The ground-state spin of Fe₁₀ as a triangulated polyhedron with 10 vertices

Sites 1…5, 9, 10 are Fe²⁺ (s = 2); sites 6, 7, 8 are Fe³⁺ (s = 5/2). H = Σ J Sᵢ·Sⱼ over 24 bonds (model values, cm⁻¹):
J = 20 on 2–7, 3–6, 3–7, 4–6, 5–6, 5–8, 7–10, 8–9, 8–10
J = 10 on 1–2, 1–4, 1–9, 2–3, 2–4, 2–9, 2–10, 3–4, 4–5, 4–9, 5–9, 6–7, 6–8, 7–8, 9–10
Without diagonalizing, which total spin from 1/2 to 43/2 has the least energy E(S)? M is the total Sᶻ.

Bounds, including those in the coupled state's steps, are rounded outwards (lower ones down, upper ones up). Differences and the percentage come from the printed bounds.

Lieb–Mattis fails on the loop 1–2–4–1, with its 3 antiferromagnetic bonds. A best collinear state turns 2, 3, 4, 8 down and frustrates 9 bonds, for an energy −1567.5 + 2×502.5 = −562.5 and |M| = 9/2. Others tie with it at |M| = 1/2 and 7/2.

S(A) sums the spins on the sites A, and a ⊗ b → c gives the sizes of two spins and of their sum. In a coupled state Sᵢ acts as gᵢS(A) (projection theorem), with g = 1 at first. Joining A to B adds the energy K times the product S(A)·S(B), where K = Σ J gᵢgⱼ over the bonds between them:
  Align S(1,7) to 9/2: g = 4/9 for s = 2 and 5/9 for s = 5/2.
  Align S(3,5) to 4: g = 1/2.
  Align S(4,8) to 9/2: g = 4/9 for s = 2 and 5/9 for s = 5/2.
  S(4,8) with S₉, 9/2 ⊗ 2 → 5/2: product (8.75 − 24.75 − 6)/2 = −11, K = 10×(4/9) + 20×(5/9) = 140/9, energy −1540/9; g scales by (24.75 − 11)/8.75 = 11/7 and −4/7.
  S(1,7) with S₂, 9/2 ⊗ 2 → 5/2: product (8.75 − 24.75 − 6)/2 = −11, K = 10×(4/9) + 20×(5/9) = 140/9, energy −1540/9; g scales by (24.75 − 11)/8.75 = 11/7 and −4/7.
  S(1,2,7) with S(4,8,9), 5/2 ⊗ 5/2 → 5: product (30 − 8.75 − 8.75)/2 = 6.25, K = 10×(44/63)×(44/63) + 2×10×(−4/7)×(44/63) + 10×(−4/7)×(−4/7) + 10×(55/63)×(55/63) < 7.78282, energy < 48.6427; g scales by 1/2 and 1/2.
  S(1,2,4,7,8,9) with S₁₀, 5 ⊗ 2 → 3: product (12 − 30 − 6)/2 = −12, K = 2×10×(−2/7) + 2×20×(55/126) = 740/63, energy −2960/21; g scales by (30 − 12)/12 = 3/2 and −1/2.
  S(1,2,4,7,8,9,10) with S(3,5), 3 ⊗ 4 → 4: product (20 − 12 − 20)/2 = −6, K = 2×10×(−3/7)×(1/2) + 2×10×(1/2)×(11/21) + 2×20×(1/2)×(55/84) = 295/21, energy −590/7; g scales by (12 − 6)/20 = 3/10 and 7/10.
  S(1…5,7,8,9,10) with S₆, 4 ⊗ 5/2 → 3/2: product (3.75 − 20 − 8.75)/2 = −12.5, K = 2×20×(7/20) + 20×(11/70) + 2×10×(11/56) = 295/14, energy −7375/28.
So min E ≤ −2×1540/9 + 48.6427 − 2960/21 − 590/7 − 7375/28 < −782.21, with S = 3/2. A matrix-product state certifies E(3/2) ≤ −857.86. Any sector with a lower bound above that is out.

Split H − 80M into solvable pieces, whose minima add up to a lower bound. M′ is a piece's own M:
  5 S(2,3,7)² − 25M′ is least at spin 3/2: 5×3.75 − 25×(3/2) = −18.75; likewise S(2,7,10)², S(3,4,6)², S(4,5,6)², S(5,8,9)² and S(8,9,10)²
  5 S(3,6,7)² − 15M′ is least at spin 1: 5×2 − 15×1 = −5; likewise S(5,6,8)² and S(7,8,10)²
  5 S(1,2,4,9)² − 30M′ is least at spin 2: 5×6 − 30×2 = −30
Bonds in several pieces get their full J: 2×10 = 20 on 2–7, 3–6 (and bonds equivalent by symmetry). The pieces' fields total 30 on 1; 30 + 2×25 = 80 on 2, 4, 9; 2×25 + 15 = 65 on 3, 5, 10; 2×25 + 2×15 = 80 on 6, 7, 8. The field missing on single spins costs at most 50×2 + 3×15×2 = 190. Subtract the squares' s(s+1) terms, 1095. The sum is −6×18.75 − 3×5 − 30 − 190 − 1095 = −1442.5, so at M = S, E(S) ≥ −1442.5 + 80S. That reaches −857.86 at S ≈ 7.31, and excludes S ≥ 15/2.

A moment bound minimizes ⟨H⟩ requiring only ⟨O†O⟩ ≥ 0 for spin polynomials O of a given degree (at degree 3, scalars and vectors on connected sites), and that S² acts as S(S+1) in the moments used. Optimality adds two facts about a sector's lowest state: ⟨[H, Sᵢ·Sⱼ×Sₖ]⟩ = 0, and ⟨[O, [H, O]]⟩ ≥ 0 for O = Σ c Sᵢ·Sⱼ. Certified bounds on E(S) (costs are for S = 3/2), with a dash where one wasn't run:
S | multiplets | degree 1 (12 moments, <0.1 s) ≥ | degree 2 (216, 0.2 s) ≥ | + optimality (216, 0.3 s) ≥ | + degree 3 (2126, 10 s) ≥ | trial ≤
1/2 | 55,650 | −1010.93 | −874.00 | −870.67 | −857.52 | −850.36
3/2 | 104,930 | −1026.13 | −883.68 | −879.38 | −865.53 | −857.86
5/2 | 142,626 | −1027.82 | −881.55 | −877.02 | −862.86 | −854.26
7/2 | 165,549 | −1017.21 | −867.18 | −862.61 | −848.48 | –
9/2 | 172,935 | −994.50 | −840.16 | – | – | –
11/2 | 166,320 | −959.76 | −800.27 | – | – | –
13/2 | 148,960 | −913.02 | −747.20 | – | – | –
The spins not listed are already excluded.

Degree 1 removes none; degree 2 removes S = 9/2, 11/2 and 13/2; optimality removes none; degree 3 removes S = 1/2 and 7/2. E(3/2) is enclosed to 7.67 cm⁻¹ (0.89% of 857.86). The bounds don't decide between S = 3/2 and 5/2. The trial energy for S = 5/2 is 3.6 cm⁻¹ above that for 3/2, and E(5/2) is enclosed to 8.6. The collinear 1/2, 7/2 and 9/2 are ruled out.

Uncertified mean ⟨Sᶻᵢ⟩ at M = S = 3/2 in the last relaxation (trial state in brackets): 1.49 (1.44) on {1}, −0.45 (−0.43) on {2,4,9}, 1.01 (1.02) on {3,5,10}, −0.56 (−0.57) on {6,7,8}. Over all sites they add up to M, apart from rounding.